Onsager's bound for 38 line charges in an anisotropic harmonic trap

38 classical line charges (or point vortices) move in a plane: 30 of kind A (charge q = 1) and 8 of kind B (charge q = 6). A pair at distance r has the energy −qq′ ln r, and the trap gives each particle q(x² + 6y²)/2. Enclose the lowest energy E₀.

Bounds are rounded outwards (lower ones down, upper ones up). Gaps come from the printed bounds.

Onsager's idea is to smear each charge over a disc of radius a. By Newton's theorem that can only lower the repulsions, and it adds the self-energy q²(1/8 − ½ ln a). The result is a charged fluid, whose energy is convex in its density, so it can't lie below the fluid's equilibrium.

The fluid. A uniform ellipse with charge Q = 78 and semi-axes X, Y has the inner field 2Q(x/X, y/Y)/(X + Y). To cancel the trap it needs X(X + Y) = 156 and Y(X + Y) = 26. So (X + Y)² = 182, X = 11.5635 and Y = 1.9272. Its energy is Q²[3/8 − ½ ln((X + Y)/2)] = 6084[3/8 − ¼ ln(91/2)] = −3525.2404.

Smearing also raises a particle's trap energy by (7/8)qa². The two costs are least at a² = (2/7)q, when the disc has the fluid's density, and then total q²(3/8 − ½ ln a). The table uses the unrounded a.
kind | a | cost each | cost in all
A | 0.5345 | 0.688191 | 20.6457
B | 1.3093 | 8.649031 | 69.1922
Subtracting 89.8379 gives E₀ ≥ −3615.079.

The best of 300 numerical descents gives −3615.079 ≤ E₀ ≤ −3614.223. Smearing adds 22.71 to each of its second moments Σqx², which the table compares with the fluid's.
axis | fluid's edge | farthest particle | fluid's moment | crystal's | smeared crystal's
x | 11.56 | 11.02 | 2607 | 2583 | 2606
y | 1.93 | 1.55 | 72.43 | 50.03 | 72.74

Overlapping discs account for 11.4% of the gap (uncertified, from unrounded values): 20 AA pairs within 1.07, the closest at 0.85 (4.4%); 31 AB pairs within 1.84, the closest at 1.62 (6.3%) and 4 BB pairs within 2.62, the closest at 2.45 (0.7%). The rest is the smeared crystal's energy above the fluid's. Relative to Σq² = 318, the gap is 0.27%. Other shapes, each at its best size, do no better:
smearing | lower bound | gap
hollow rings | −3630.5 | 5.1%
Gaussian clouds | −3621.22 | 2.2%
discs of one radius, 1.079 | −3632.4 | 5.7%